Rabi model with a Kerr term: lowest level of a sector

A doublet (σz = ±1, σ₊ = σ₋† = |↑⟩⟨↓|) couples to an untruncated oscillator a. In units of a's quantum,
H = a†a + 0.1σz + 0.5a†²a² + 0.6(a + a†)(σ₊ + σ₋).
Enclose the lowest energy E among the states that H connects to |0,↓⟩ (no quanta).

Bounds are rounded outwards (lower ones down, upper ones up). Gaps, misses and percentage errors come from the printed numbers.

aσ₊ annihilates |0,↓⟩, and a†σ₊ and a†σ₋ alternately generate |0,↓⟩, |1,↑⟩, |2,↓⟩, |3,↑⟩, |4,↓⟩, …. In this chain d(n) = ⟨n|H|n⟩ and β(n) = ⟨n−1|H|n⟩², counting sites from 0.
|2j,↓⟩: d(2j) = 2j − 0.1 + 0.5(2j)(2j−1) = 2j² + j − 0.1, β(2j) = 0.36(2j).
|2j+1,↑⟩: d(2j+1) = (2j+1) + 0.1 + 0.5(2j+1)(2j) = 2j² + 3j + 1.1, β(2j+1) = 0.36(2j+1).
Thus d = −0.1, 1.1, 2.9, 6.1, 9.9, 15.1, 20.9, 28.1, … and β = 0, 0.36, 0.72, 1.08, 1.44, 1.8, 2.16, 2.52, ….

For any weight q > 0, a link can lower the energy by at most qψ(n)² + (β/q)ψ(n−1)², by a completed square. So H ≥ diag R, with R(n) = d(n) − q(n) − β(n+1)/q(n+1) and q(0) = 0. The weights q(2j) = 1.5(2j) and q(2j+1) = 1.25(2j+1) give
R(2j) = 2j² + j − 0.1 − 1.5(2j) − 0.288 = 2j² − 2j − 0.388,
R(2j+1) = 2j² + 3j + 1.1 − 1.25(2j+1) − 0.24 = 2j² + 0.5j − 0.39.
So R = −0.388, −0.39, −0.388, 2.11, 3.612, … and E ≥ R(1) = −0.39.

Now keep sites 0 to 3 exact. For the tail, q(2j) = 1.5(2j) and q(2j+1) = 1.5(2j+1) give
R(2j) = 2j² + j − 0.1 − 1.5(2j) − 0.24 = 2j² − 2j − 0.34,
R(2j+1) = 2j² + 3j + 1.1 − 1.5(2j+1) − 0.24 = 2j² − 0.64.
Beyond site 3, R(n) ≥ R(4) = 3.66 ≥ x = −0.3869, so there the pivots of H − x, eliminated inwards by p(n) = d(n) − x − β(n+1)/p(n+1), are at least q(n). From q(4) = 6, rounding down:
p(3): 6.4869 − 1.44/6 → 6.2469
p(2): 3.2869 − 1.08/6.2469 → 3.114
p(1): 1.4869 − 0.72/3.114 → 1.2556
p(0): 0.2869 − 0.36/1.2556 → 0.0001
All are positive, so E ≥ −0.3869. The state ψ = (100, −48, 13, −2) has Σψ² = 12477 and Σdψ² = −1000 + 2534.4 + 490.1 + 24.4 = 2048.9, and the links subtract 2(4800√0.36 + 624√0.72 + 26√1.08) ≥ 6873, so ⟨H⟩ ≤ (2048.9 − 6873)/12477 ≤ −0.3866.

The coupling lowers the level by S = d(0) − E ≈ 0.287. Each row is a separate certificate, whose pivots keep more digits than the worked ones.
last site kept | lower (pivots) | upper (chain cut there) | gap/S | time
1 | −0.389 | −0.348 | 0.14 | 3 ms
2 | −0.3877 | −0.3845 | 0.011 | 4 ms
3 | −0.386736 | −0.386649 | 3.0e-4 | 3 ms
4 | −0.3867001 | −0.3866988 | 4.5e-6 | 3 ms
5 | −0.3866994711 | −0.3866994617 | 3.3e-8 | 3 ms

The bound −0.39 misses by 1.2% of S, of which 78% is ⟨R⟩ − R(1) and 22% the dropped squares. Uncertified, ⟨a†a⟩ ≈ 0.212 and ⟨σz⟩ ≈ −0.633.

Second-order perturbation theory about site 0 gives −0.1 − 0.36/1.2 ≈ −0.400, which is too low by 4.6% of S. Fourth order adds (0.36/1.2²)(0.36/1.2 − 0.72/3) ≈ 0.015, and the sum, −0.385, is too high by 0.59% of S. Without the odd links (rotating-wave approximation) the lowest level is the unpaired |0,↓⟩, at −0.1, which is too high by 100% of S.

With the couplings scaled by λ, new round weights, and the miss and S taken from each row's upper bound:
λ | bound from the least R | E | its miss/S
0.25 | −0.1187500 | [−0.1186919, −0.1186918] | 0.31%
0.5 | −0.175000 | [−0.174093, −0.174092] | 1.2%
1.5 | −0.7480 | [−0.7156, −0.7155] | 5.3%
2 | −1.252 | [−1.138, −1.137] | 11%
3 | −2.460 | [−2.190, −2.189] | 13%